A one-dimensional cluster A₂BC with contact forces

The real line holds two bosons A of mass 1, one particle B of mass 2 and one particle C of mass 1. H = Σpᵢ²/2mᵢ + Σgᵢⱼδ(xᵢ − xⱼ) over six pairs (ħ = 1), where g(AA) = −2, g(AB) = 0, g(AC) = −4 and g(BC) = −3. Is A₂BC stable, and where is the bottom E of its spectrum?

Decimal bounds, including those on the margin of stability, are rounded outwards (lower ones down, upper ones up). Percentages come from the printed bounds.

A pair of reduced mass μ has the cusp exp(−κ|x|), with κ = −μg: κ(AA) = 2 × 1/2 = 1, κ(AB) = 0 × 2/3 = 0, κ(AC) = 4 × 1/2 = 2 and κ(BC) = 3 × 2/3 = 2. So A₂ is bound at −½ × 1 × 2 = −1, AC is bound at −½ × 2 × 4 = −4 and BC is bound at −½ × 2 × 3 = −3.

Hall–Post: the internal kinetic energy is the sum of the pairs' relative ones with weights (mᵢ + mⱼ)/5, and each weight divides that pair's energy. That gives E ≥ −1/(2/5) − 2 × 4/(2/5) − 3/(3/5) = −55/2 = −27.5000.

Barta: E is at least the least Hψ/ψ of any positive ψ. The product ψ of the six cusps cancels every δ, and decays in each gap at the rate a = Σκ of the pairs spanning it. With vᵢ = −∂ᵢ ln ψ/mᵢ, the six orderings up to reflection have
ordering | a | v | Hψ/ψ = −Σ½mv² | probability
AABC | 3, 4, 6 | −3, −1, −1, 6 | −9/2 − 1/2 − 1 − 18 = −24 | 1/10
AACB | 3, 4, 2 | −3, −1, 2, 1 | −9/2 − 1/2 − 2 − 1 = −8 | 3/10
ABAC | 3, 5, 6 | −3, −1, −1, 6 | −9/2 − 1 − 1/2 − 18 = −24 | 2/25
ABCA | 3, 5, 3 | −3, −1, 2, 3 | −9/2 − 1 − 2 − 9/2 = −12 | 4/25
ACAB | 3, 5, 2 | −3, −2, 3, 1 | −9/2 − 2 − 9/2 − 1 = −12 | 6/25
BAAC | 2, 5, 6 | −1, −3, −1, 6 | −1 − 9/2 − 1/2 − 18 = −24 | 3/25
The least value, in AABC, ABAC and BAAC, proves E ≥ −24. The probabilities go as 1/Πa, and averaging gives E ≤ −72/5 = −14.4000.

The v need not be a gradient. Squaring ∂ᵢ + mᵢvᵢ proves E ≥ −max Σ½mv² whenever the separation speeds of two neighbours, before and after their exchange, add up to at least −2g: 4 for AA, 0 for AB, 8 for AC and 6 for BC. The optimum rounds to this, with v reversed and negated in mirror images.
ordering | v | Σ½mv²
AABC | −2.67, −0.67, −0.71, 4.77 | 15.66945
AACB | −3.96, −1.96, 1.63, 2.15 | 15.71255
ABAC | −2.35, −0.85, −0.81, 4.88 | 15.719
ABCA | −3.02, −1.32, 1.68, 3.99 | 15.67385
ACAB | −4.14, −1.42, 2.99, 1.29 | 15.71215
BAAC | −0.96, −2.46, −0.46, 4.82 | 15.6694
In ACAB, for instance, AC has 2.72 + 5.28 = 8 with CAAB, CA has 4.41 + 3.59 = 8 with AACB and AB has −1.7 + 1.7 = 0 with ACBA. Hence E ≥ −15.719.

For an upper bound, let the rate in a gap depend freely on the two groups that it separates: a = 3.4 for A–ABC, 2.8 for B–A₂C, 5.3 for C–A₂B, 4.7 for A₂–BC and 5.2 for AB–AC.
ordering | probability, rounded to sum to 1 | v | Σ½mv² | contacts Σga
AABC | 0.1248 | −3.4, −1.3, −0.3, 5.3 | 20.76 | −6.8 − 15.9 = −22.7
AACB | 0.2362 | −3.4, −1.3, 1.9, 1.4 | 10.39 | −6.8 − 18.8 − 8.4 = −34
ABAC | 0.1128 | −3.4, −0.9, −0.1, 5.3 | 20.64 | −21.2
ABCA | 0.1758 | −3.4, −0.9, 1.8, 3.4 | 13.99 | −15.6 − 13.6 = −29.2
ACAB | 0.2135 | −3.4, −1.8, 2.4, 1.4 | 12.24 | −13.6 − 20.8 = −34.4
BAAC | 0.1369 | −1.4, −2.4, −0.1, 5.3 | 18.89 | −10.4 − 21.2 = −31.6
The unrounded entries give E ≤ −15.0272, and sums of 3, 8 and 24 such functions, with identical particles told apart and then symmetrized, give −15.1263, −15.2255 and −15.2491 (1.4 s).

Against E ≤ −15.2491, relative gaps are 80% for Hall–Post, 57% for Barta and 2.9% for the unrounded v, whose bound is −15.6929 (10 ms). Uncertified, the optimum's multipliers (and the trial state) give probability 0.181 (0.215) to AACB, 0.193 (0.201) to ACAB and 0.164 (0.179) to ABCA, the trial state's three likeliest orderings, while ⟨δ⟩ is 1.87 (1.93) for AA, 1.36 (1.51) for AB, 2.52 (2.46) for AC and 2.48 (2.31) for BC.

The same bound on the fragments gives thresholds of at least −11.4912 for B + A₂C, at least −7.6950 for A + ABC, −4 for AB + AC, −4 for A₂ + BC and at least −1.0001 for C + A₂B. So A₂BC is stable, by at least 3.7579, or about 25% of |E|.